The order of the low levels of O₂¹⁴⁺ at R = 0.6 bohr

Two electrons move in the continuum around fixed nuclei: O(1) and O(2) are a distance R apart, where R = 0.6. In atomic units Ĥ = h₁ + h₂ + 1/r₁₂, with h = −∇²/2 − 8/r_O(1) − 8/r_O(2). Energies omit the nuclear repulsion, 64/0.6 ≈ 106.667. The point group is D∞h, of whose rotations about the z axis only multiples of 45° are used to sort the states. Levels are numbered 1¹Σg⁺, 2¹Σg⁺, … in each sector. How much of their order can be proved?

Bounds are rounded outwards (lower ones down, upper ones up). Gaps come from the printed numbers.

The states of h below −11.5 are counted by the eigenvalues above 1 of its Birman–Schwinger kernel. Expanding that in 1300 Sturmians, with a bound on the rest, shows that eigenvalue number 12 is at most 0.959, so there are only 11: 3×σg + 2×σu + πu + πg + δg. Gaussian orbitals |i⟩ approximate those, and πu + 2×σg + πg + 2×σu more allow for correlation. Bounds on their residuals prove h ≥ Σ eᵢ|i⟩⟨i| − 11.5(1 − P), where P projects on all 19. These are the main ones used below, with their radius about the centre of charge and their e:

orbital | √⟨r²⟩ | e
1σg | 0.340 | −47.124
1σu | 0.368 | −43.605
1πu | 0.534 | −20.918
2σg | 0.489 | −19.397
3σg | 0.76 | −17.258
2σu | 0.84 | −15.225
1πg | 0.70 | −14.749

Without repulsion a configuration has its bare energy, the sum of its e. A state with an electron outside P is only known to lie above −47.124 − 11.5 = −58.624, a ceiling on every bound from these orbitals. Bazley's projection restores part of the repulsion: by Cauchy–Schwarz, 1/r₁₂ is at least the operator that is (Q r₁₂ Q)⁻¹ on a set Q of configurations and 0 elsewhere, so that replacement lowers every level. Here Q holds all 361 products, and the true Ĥ in the same space gives upper bounds (13 s). Each gap is relative to the level's distance below the one-electron ion at −47.121.

level | leading configuration (uncertified) | its bare energy | lower | upper | gap
1¹Σg⁺ | (1σg)² 95% | −47.124 − 47.124 = −94.248 | −91.423 | −91.263 | 0.36%
1³Σu⁺ | 1σg 1σu over 99% | −47.124 − 43.605 = −90.729 | −89.001 | −88.980 | 0.050%
1¹Σu⁺ | 1σg 1σu over 99% | −47.124 − 43.605 = −90.729 | −86.374 | −85.823 | 1.4%
2¹Σg⁺ | (1σu)² 95% | −43.605 − 43.605 = −87.210 | −83.894 | −83.471 | 1.2%
1³Πu | 1σg 1πu over 99% | −47.124 − 20.918 = −68.042 | −66.220 | −66.159 | 0.32%
1¹Πu | 1σg 1πu over 99% | −47.124 − 20.918 = −68.042 | −66.002 | −65.860 | 0.76%
1³Σg⁺ | 1σg 2σg over 99% | −47.124 − 19.397 = −66.521 | −64.494 | −64.411 | 0.48%
3¹Σg⁺ | 1σg 2σg 98% | −47.124 − 19.397 = −66.521 | −64.126 | −63.850 | 1.6%
2³Σg⁺ | 1σg 3σg 99% | −47.124 − 17.258 = −64.382 | −62.932 | −62.896 | 0.23%
4¹Σg⁺ | 1σg 3σg 97% | −47.124 − 17.258 = −64.382 | −62.777 | −62.680 | 0.62%
1³Πg | 1σu 1πu 98% | −43.605 − 20.918 = −64.523 | −62.707 | −62.649 | 0.37%
1¹Πg | 1σu 1πu 95% | −43.605 − 20.918 = −64.523 | −62.660 | −62.574 | 0.56%
2³Σu⁺ | 1σg 2σu 57% | −47.124 − 15.225 = −62.349 | −61.098 | −61.036 | 0.45%
2¹Σu⁺ | 1σg 2σu 90% | −47.124 − 15.225 = −62.349 | −60.980 | −60.910 | 0.51%
3³Σu⁺ | 1σu 2σg 57% | −43.605 − 19.397 = −63.002 | −60.977 | −60.917 | 0.43%
3¹Σu⁺ | 1σu 2σg 99% | −43.605 − 19.397 = −63.002 | −60.617 | −60.360 | 1.9%
2³Πg | 1σg 1πg 98% | −47.124 − 14.749 = −61.873 | −60.290 | −60.166 | 0.95%
2¹Πg | 1σg 1πg 95% | −47.124 − 14.749 = −61.873 | −60.167 | −59.947 | 1.7%
4³Σu⁺ | 1σu 3σg 95% | −43.605 − 17.258 = −60.863 | −59.303 | −59.249 | 0.45%
4¹Σu⁺ | 1σu 3σg 90% | −43.605 − 17.258 = −60.863 | −59.157 | −59.010 | 1.2%

The same calculation puts every other level at −58.624 or above, so exactly 8·1 + 3·2 + 6·3 + 3·6 = 50 states lie lower, counting each level's spin and spatial degeneracy. The proved order is 1¹Σg⁺ < 1³Σu⁺ < 1¹Σu⁺ < 2¹Σg⁺ < 1³Πu < 1¹Πu < 1³Σg⁺ < 3¹Σg⁺ < 2³Σg⁺ < {4¹Σg⁺, 1³Πg, 1¹Πg} < 2³Σu⁺ < {2¹Σu⁺, 3³Σu⁺} < 3¹Σu⁺ < {2³Πg, 2¹Πg} < 4³Σu⁺ < 4¹Σu⁺, with chains of overlapping enclosures in braces. Within braces, 4¹Σg⁺ lies below 1¹Πg. Repulsion puts 2¹Σu⁺ below 3¹Σu⁺, although 1σg 2σu starts 0.653 above 1σu 2σg.

Separate Temple–Lehmann bounds with correlated Gaussians narrow 1¹Σg⁺ to [−91.268939, −91.268711], 1³Σu⁺ to [−88.9809820, −88.9809476] and 1¹Σu⁺ to [−85.8418219, −85.8417485].

Where one configuration makes up at least half of both a triplet and a singlet of the same symmetry, the best of these enclosures test Hund's rule. The means are those of the pure configuration in each spin:

configuration | levels | ⟨r₁₂⟩ | ⟨1/r₁₂⟩ | singlet − triplet | lower level
1σg 1σu | 1³Σu⁺, 1¹Σu⁺ | 0.620, 0.271 | 1.75, 5.03 | [3.1391257, 3.1392335] | triplet
1σg 1πu | 1³Πu, 1¹Πu | 0.613, 0.565 | 1.91, 2.25 | [0.157, 0.360] | triplet
1σg 2σg | 1³Σg⁺, 3¹Σg⁺ | 0.554, 0.530 | 2.14, 2.73 | [0.285, 0.644] | triplet
1σg 3σg | 2³Σg⁺, 4¹Σg⁺ | 0.778, 0.766 | 1.51, 1.76 | [0.119, 0.252] | triplet
1σu 1πu | 1³Πg, 1¹Πg | 0.608, 0.600 | 1.93, 2.11 | [−0.011, 0.133] | undecided
1σg 2σu | 2³Σu⁺, 2¹Σu⁺ | 0.845, 0.839 | 1.43, 1.63 | [0.056, 0.188] | triplet
1σu 2σg | 3³Σu⁺, 3¹Σu⁺ | 0.594, 0.519 | 2.06, 2.71 | [0.300, 0.617] | triplet
1σg 1πg | 2³Πg, 2¹Πg | 0.722, 0.714 | 1.68, 1.85 | [−0.001, 0.343] | undecided
1σu 3σg | 4³Σu⁺, 4¹Σu⁺ | 0.786, 0.775 | 1.55, 1.71 | [0.092, 0.293] | triplet